Ground-state bootstrap of a circuit of five Josephson junctions on four islands

Superconducting islands 1, 2, 3 and 4 and the ground, 0, are joined by the junctions 1–2, 1–3 (area 2), 2–0, 2–4 and 3–0 (area 0.5). A junction of the default area, 1, has capacitance C and Josephson energy 10, in units of e²/2C. A further capacitance C joins each of 1–2, 2–3 and 3–4. H = 4nᵀc⁻¹n + V, where c is the capacitance matrix in units of C, nⱼ = −i ∂/∂φⱼ counts Cooper pairs, with no cut-off, and
  V = −10 cos φ₂ − 5 cos φ₃ − 20 cos(φ₁ − φ₃) − 10 cos(φ₁ − φ₂) − 10 cos(φ₂ − φ₄).
Bound the ground energy E₀ on both sides.

Bounds, including derived ones, are rounded outwards (lower ones down, upper ones up). Gaps and growth factors come from the printed numbers.

Here c = [4, −2, −2, 0; −2, 5, −1, −1; −2, −1, 4.5, −1; 0, −1, −1, 2], so the charging energy is (63n₁² + 88n₁n₂ + 96n₁n₃ + 92n₁n₄ + 48n₂² + 80n₂n₃ + 88n₂n₄ + 56n₃² + 96n₃n₄ + 80n₄²)/17. The ground state is invariant under (φ₁, φ₂, φ₃, φ₄) → (−φ₁, −φ₂, −φ₃, −φ₄). For an angle θ, write i[H, θ] = 2κm with [θ, m] = i, and V′ = i[m, V]. The stationarity of m sin tθ is the recursion 2κt⟨m cos tθ m⟩ = ⟨V′ sin tθ⟩ − ½κt³⟨cos tθ⟩. For instance, at t = 1:
  θ = φ₁ − φ₃: κ = 23/17, m = (15n₁ + 4n₂ − 8n₃ − 2n₄)/23, V′ = (40 sin φ₂ − 40 sin φ₃ + 460 sin(φ₁ − φ₃) + 110 sin(φ₁ − φ₂) + 60 sin(φ₂ − φ₄))/23
    ⟨m cos θ m⟩ = (7820 + 680⟨cos φ₁⟩ − 529⟨cos(φ₁ − φ₃)⟩ + 1870⟨cos(φ₂ − φ₃)⟩ − 680⟨cos(φ₁ + φ₂ − φ₃)⟩ − 680⟨cos(φ₁ − 2φ₃)⟩ + 680⟨cos(φ₁ − φ₂ − φ₃)⟩ − 7820⟨cos(2φ₁ − 2φ₃)⟩ − 1870⟨cos(2φ₁ − φ₂ − φ₃)⟩ − 1020⟨cos(φ₁ + φ₂ − φ₃ − φ₄)⟩ + 1020⟨cos(φ₁ − φ₂ − φ₃ + φ₄)⟩)/2116
  θ = φ₁ − φ₂: κ = 23/17, m = (19n₁ − 4n₂ + 8n₃ + 2n₄)/23, V′ = (−40 sin φ₂ + 40 sin φ₃ + 220 sin(φ₁ − φ₃) + 230 sin(φ₁ − φ₂) − 60 sin(φ₂ − φ₄))/23
    ⟨m cos θ m⟩ = (3910 + 680⟨cos φ₁⟩ + 1020⟨cos(φ₁ − φ₄)⟩ − 529⟨cos(φ₁ − φ₂)⟩ + 3740⟨cos(φ₂ − φ₃)⟩ − 680⟨cos(φ₁ − φ₂ + φ₃)⟩ + 680⟨cos(φ₁ − φ₂ − φ₃)⟩ − 680⟨cos(φ₁ − 2φ₂)⟩ − 3740⟨cos(2φ₁ − φ₂ − φ₃)⟩ − 3910⟨cos(2φ₁ − 2φ₂)⟩ − 1020⟨cos(φ₁ − 2φ₂ + φ₄)⟩)/2116

For a real periodic F, H is the local energy ε = (H exp F)/exp F plus a positive form in the operators ∂ⱼ − ∂ⱼF. Take
  F = 1.1 cos φ₂ + 0.5 cos φ₃ + 2.1 cos(φ₁ − φ₃) + 1.5 cos(φ₁ − φ₂) + 1.3 cos(φ₂ − φ₄)
  ∂₁F = −2.1 sin(φ₁ − φ₃) − 1.5 sin(φ₁ − φ₂)
  ∂₂F = −1.1 sin φ₂ + 1.5 sin(φ₁ − φ₂) − 1.3 sin(φ₂ − φ₄)
  ∂₃F = −0.5 sin φ₃ + 2.1 sin(φ₁ − φ₃)
  ∂₄F = 1.3 sin(φ₂ − φ₄)
  ε = (−29286 − 3000 cos φ₁ − 23440 cos φ₂ − 11400 cos φ₃ − 1144 cos φ₄ − 2340 cos(φ₁ − φ₄) − 58340 cos(φ₁ − φ₃) − 27100 cos(φ₁ − φ₂) + 5808 cos 2φ₂ + 4400 cos(φ₂ + φ₃) − 23600 cos(φ₂ − φ₄) − 11330 cos(φ₂ − φ₃) + 1400 cos 2φ₃ + 1848 cos(φ₁ + φ₂ − φ₃) + 1680 cos(φ₁ − 2φ₃) + 1200 cos(φ₁ − φ₂ + φ₃) − 3048 cos(φ₁ − φ₂ − φ₃) + 1320 cos(φ₁ − 2φ₂) + 1144 cos(2φ₂ − φ₄) − 1040 cos(φ₂ + φ₃ − φ₄) + 1040 cos(φ₂ − φ₃ − φ₄) + 10143 cos(2φ₁ − 2φ₃) + 6930 cos(2φ₁ − φ₂ − φ₃) + 5175 cos(2φ₁ − 2φ₂) + 3276 cos(φ₁ + φ₂ − φ₃ − φ₄) − 3276 cos(φ₁ − φ₂ − φ₃ + φ₄) + 2340 cos(φ₁ − 2φ₂ + φ₄) + 6760 cos(2φ₂ − 2φ₄))/3400
A sum of squares proves ε ≥ −43.1, so E₀ ≥ −43.1.

At level L, an operator O combines products of up to L of V's exponentials, and of up to L − 1 with one nⱼ. Every state has ⟨O†O⟩ ≥ 0, and the ground state is stationary and has ⟨O†[H, O]⟩ ≥ 0 too. The least and greatest ⟨H⟩ that they allow bound E₀, by exactly checked semidefinite duals. The gap is from the lower bound to the best trial energy, relative to the zero-point energy, E₀ − min V ≈ 13.8.

L | operators | lower, from ⟨O†O⟩ alone | lower | upper | gap | seconds
1 | 15 | −42.08 | −41.97 | none | 0.057 | 0.1
2 | 99 | −41.213 | −41.1885 | −38.7 | 5.7×10⁻⁴ | 130

Trial states give E₀ ≤ −31.5 (a product state) and E₀ ≤ −41.1807 (all |nⱼ| ≤ 9). With constraints left out at level 2:

restriction | lower | distance from the best trial energy grows by
no product of two exponentials | −41.236 | ×7.1
no new operator uses φ₁ − φ₃ | −41.201 | ×2.6
no new operator uses φ₃ | −41.192 | ×1.4

The constraints bound other means too. The last two columns are uncertified.

mean of | certified at level 2, with ⟨H⟩ ≤ the trial energy | an optimum of ⟨O†O⟩ ≥ 0 at level 1 | product state
cos(φ₁ − φ₂) | [0.88732, 0.88821] | 0.89 | 0.77
cos(φ₁ − φ₃) | [0.91342, 0.91388] | 0.91 | 0.75

With a flux phase of π on junction 1–3 instead, level 2 and a trial state put E₀ in [−34.320, −34.303], higher by at least 6.86. The harmonic approximation min V + ½Σω, with min V ≈ −55 and ω ≈ 4.47, 7.10, 8.20, 8.94, gives −40.645, which is provably too high.